Kerr modes with pair creation on a star with three arms

The a are boson annihilation operators, with no limit on the numbers n = a†a. Enclose the lowest eigenvalue E₀ of
  (a) H = −8a₁†a₁ − 8a₂†a₂ − 8a₃†a₃ − 8a₄†a₄ + 3a₁†²a₁² + a₂†²a₂² + a₃†²a₃² + a₄†²a₄² − (2a₁a₂ + 2a₁a₃ + 2a₁a₄ + 8a₁² + 4a₂² + 4a₃² + 4a₄² + h.c.)
  (b) H = −8a₁†a₁ − 4a₂†a₂ − 4a₃†a₃ − 8a₄†a₄ + 3a₁†²a₁² + 2a₂†²a₂² + 2a₃†²a₃² + 2a₄†²a₄² − (6a₁a₂ + 2a₁a₃ + 6a₁a₄ + 6a₁² + 6a₂² + 6a₃² + h.c.)
  (c) H = a₁†a₁ + 2a₁†²a₁² + 3a₂†²a₂² + 3a₃†²a₃² + 3a₄†²a₄² − (4a₁a₂ + 4a₁a₃ + 4a₁a₄ + 6a₁² + 6a₂² + 6a₃² + 6a₄² + h.c.)
  (d) H = 4a₁†a₁ + a₂†a₂ + a₃†a₃ + a₄†a₄ + 2a₁†²a₁² + 3a₂†²a₂² + 3a₃†²a₃² + 3a₄†²a₄² − (2a₁a₂ + 2a₁a₃ + 2a₁a₄ + 2a₁² + 6a₂² + 6a₃² + 6a₄² + h.c.)

Bounds are rounded outwards (lower ones down, upper ones up). Percentages come from the rounded numbers as printed.

(a) With |A|² = A†A, put each term that changes the n's into a square:
  (1/3)|3a₁ − 2a₂†|² = 4/3 + 3a₁†a₁ + (4/3)a₂†a₂ − (2a₁a₂ + h.c.)
  (1/3)|3a₁ − 2a₃†|² = 4/3 + 3a₁†a₁ + (4/3)a₃†a₃ − (2a₁a₃ + h.c.)
  (1/3)|3a₁ − 2a₄†|² = 4/3 + 3a₁†a₁ + (4/3)a₄†a₄ − (2a₁a₄ + h.c.)
  (4/3)|−6 + a₁²|² = 48 + (4/3)a₁†²a₁² − (8a₁² + h.c.)
  (4/9)|−9 + a₂²|² = 36 + (4/9)a₂†²a₂² − (4a₂² + h.c.)
  (4/9)|−9 + a₃²|² = 36 + (4/9)a₃†²a₃² − (4a₃² + h.c.)
  (4/9)|−9 + a₄²|² = 36 + (4/9)a₄†²a₄² − (4a₄² + h.c.)
Since a†²a² = n(n − 1), what is left is −160 and a function of each whole number n:
  (5/3)n₁(n₁ − 1) − 17n₁ ≥ −52, at n₁ = 6
  (5/9)n₂(n₂ − 1) − (28/3)n₂ ≥ −44, at n₂ = 9
  (5/9)n₃(n₃ − 1) − (28/3)n₃ ≥ −44, at n₃ = 9
  (5/9)n₄(n₄ − 1) − (28/3)n₄ ≥ −44, at n₄ = 9
The squares are nonnegative, so adding all this gives E₀ ≥ −344.

For an upper bound, take coherent states with α = (2.5, 3, 3, 3), which replace each a and a† by its α. Then ⟨H⟩ = −8·6.25 − 8·9 − 8·9 − 8·9 + 3·39.0625 + 81 + 81 + 81 − 4·7.5 − 4·7.5 − 4·7.5 − 16·6.25 − 8·9 − 8·9 − 8·9 = −311.8125.

Hence −344 ≤ E₀ ≤ −311.8125, a gap of 10% of the trial energy's depth below the vacuum (at 0).

(b) Take
  6|a₁ − a₂†|² = 6 + 6a₁†a₁ + 6a₂†a₂ − (6a₁a₂ + h.c.)
  2|a₁ − a₃†|² = 2 + 2a₁†a₁ + 2a₃†a₃ − (2a₁a₃ + h.c.)
  6|a₁ − a₄†|² = 6 + 6a₁†a₁ + 6a₄†a₄ − (6a₁a₄ + h.c.)
  |−6 + a₁²|² = 36 + a₁†²a₁² − (6a₁² + h.c.)
  |−6 + a₂²|² = 36 + a₂†²a₂² − (6a₂² + h.c.)
  (1/3)|−9 + 2a₃²|² = 27 + (4/3)a₃†²a₃² − (6a₃² + h.c.)
What is left is −113 and
  2n₁(n₁ − 1) − 22n₁ ≥ −72, at n₁ = 6
  n₂(n₂ − 1) − 10n₂ ≥ −30, at n₂ = 5
  (2/3)n₃(n₃ − 1) − 6n₃ ≥ −50/3, at n₃ = 5
  2n₄(n₄ − 1) − 14n₄ ≥ −32, at n₄ = 4
So E₀ ≥ −791/3 ≥ −263.6667.

For an upper bound, take coherent states with α = (2.4, 2.4, 2.2, 2). Then ⟨H⟩ = −8·5.76 − 4·5.76 − 4·4.84 − 8·4 + 3·33.1776 + 2·33.1776 + 2·23.4256 + 2·16 − 12·5.76 − 4·5.28 − 12·4.8 − 12·5.76 − 12·5.76 − 12·4.84 = −219.9008.

Hence −263.6667 ≤ E₀ ≤ −219.9008, a gap of 20% of the trial energy's depth below the vacuum (at 0).

(c) Take
  (1/3)|3a₁ − 4a₂†|² = 16/3 + 3a₁†a₁ + (16/3)a₂†a₂ − (4a₁a₂ + h.c.)
  (1/3)|3a₁ − 4a₃†|² = 16/3 + 3a₁†a₁ + (16/3)a₃†a₃ − (4a₁a₃ + h.c.)
  4|a₁ − a₄†|² = 4 + 4a₁†a₁ + 4a₄†a₄ − (4a₁a₄ + h.c.)
  (6/5)|−5 + a₁²|² = 30 + (6/5)a₁†²a₁² − (6a₁² + h.c.)
  2|−3 + a₂²|² = 18 + 2a₂†²a₂² − (6a₂² + h.c.)
  2|−3 + a₃²|² = 18 + 2a₃†²a₃² − (6a₃² + h.c.)
  (3/5)|−5 + 2a₄²|² = 15 + (12/5)a₄†²a₄² − (6a₄² + h.c.)
What is left is −287/3 and
  (4/5)n₁(n₁ − 1) − 9n₁ ≥ −30, at n₁ = 6
  n₂(n₂ − 1) − (16/3)n₂ ≥ −10, at n₂ = 3
  n₃(n₃ − 1) − (16/3)n₃ ≥ −10, at n₃ = 3
  (3/5)n₄(n₄ − 1) − 4n₄ ≥ −44/5, at n₄ = 4
So E₀ ≥ −2317/15 ≥ −154.4667.

For an upper bound, take coherent states with α = (2.2, 1.6, 1.6, 1.6). Then ⟨H⟩ = 4.84 + 2·23.4256 + 3·6.5536 + 3·6.5536 + 3·6.5536 − 8·3.52 − 8·3.52 − 8·3.52 − 12·4.84 − 12·2.56 − 12·2.56 − 12·2.56 = −124.0464.

Hence −154.4667 ≤ E₀ ≤ −124.0464, a gap of 25% of the trial energy's depth below the vacuum (at 0).

(d) Take
  2|a₁ − a₂†|² = 2 + 2a₁†a₁ + 2a₂†a₂ − (2a₁a₂ + h.c.)
  2|a₁ − a₃†|² = 2 + 2a₁†a₁ + 2a₃†a₃ − (2a₁a₃ + h.c.)
  2|a₁ − a₄†|² = 2 + 2a₁†a₁ + 2a₄†a₄ − (2a₁a₄ + h.c.)
  (1/3)|−3 + 2a₁²|² = 3 + (4/3)a₁†²a₁² − (2a₁² + h.c.)
  (1/6)|−9 + 4a₂²|² = 27/2 + (8/3)a₂†²a₂² − (6a₂² + h.c.)
  (1/6)|−9 + 4a₃²|² = 27/2 + (8/3)a₃†²a₃² − (6a₃² + h.c.)
  (1/6)|−9 + 4a₄²|² = 27/2 + (8/3)a₄†²a₄² − (6a₄² + h.c.)
What is left is −99/2 and
  (2/3)n₁(n₁ − 1) − 2n₁ ≥ −8/3, at n₁ = 2
  (1/3)n₂(n₂ − 1) − n₂ ≥ −4/3, at n₂ = 2
  (1/3)n₃(n₃ − 1) − n₃ ≥ −4/3, at n₃ = 2
  (1/3)n₄(n₄ − 1) − n₄ ≥ −4/3, at n₄ = 2
So E₀ ≥ −337/6 ≥ −56.1667.

For an upper bound, take coherent states with α = (1.2, 1.4, 1.4, 1.4). Then ⟨H⟩ = 4·1.44 + 1.96 + 1.96 + 1.96 + 2·2.0736 + 3·3.8416 + 3·3.8416 + 3·3.8416 − 4·1.68 − 4·1.68 − 4·1.68 − 4·1.44 − 12·1.96 − 12·1.96 − 12·1.96 = −46.1184.

Hence −56.1667 ≤ E₀ ≤ −46.1184, a gap of 22% of the trial energy's depth below the vacuum (at 0).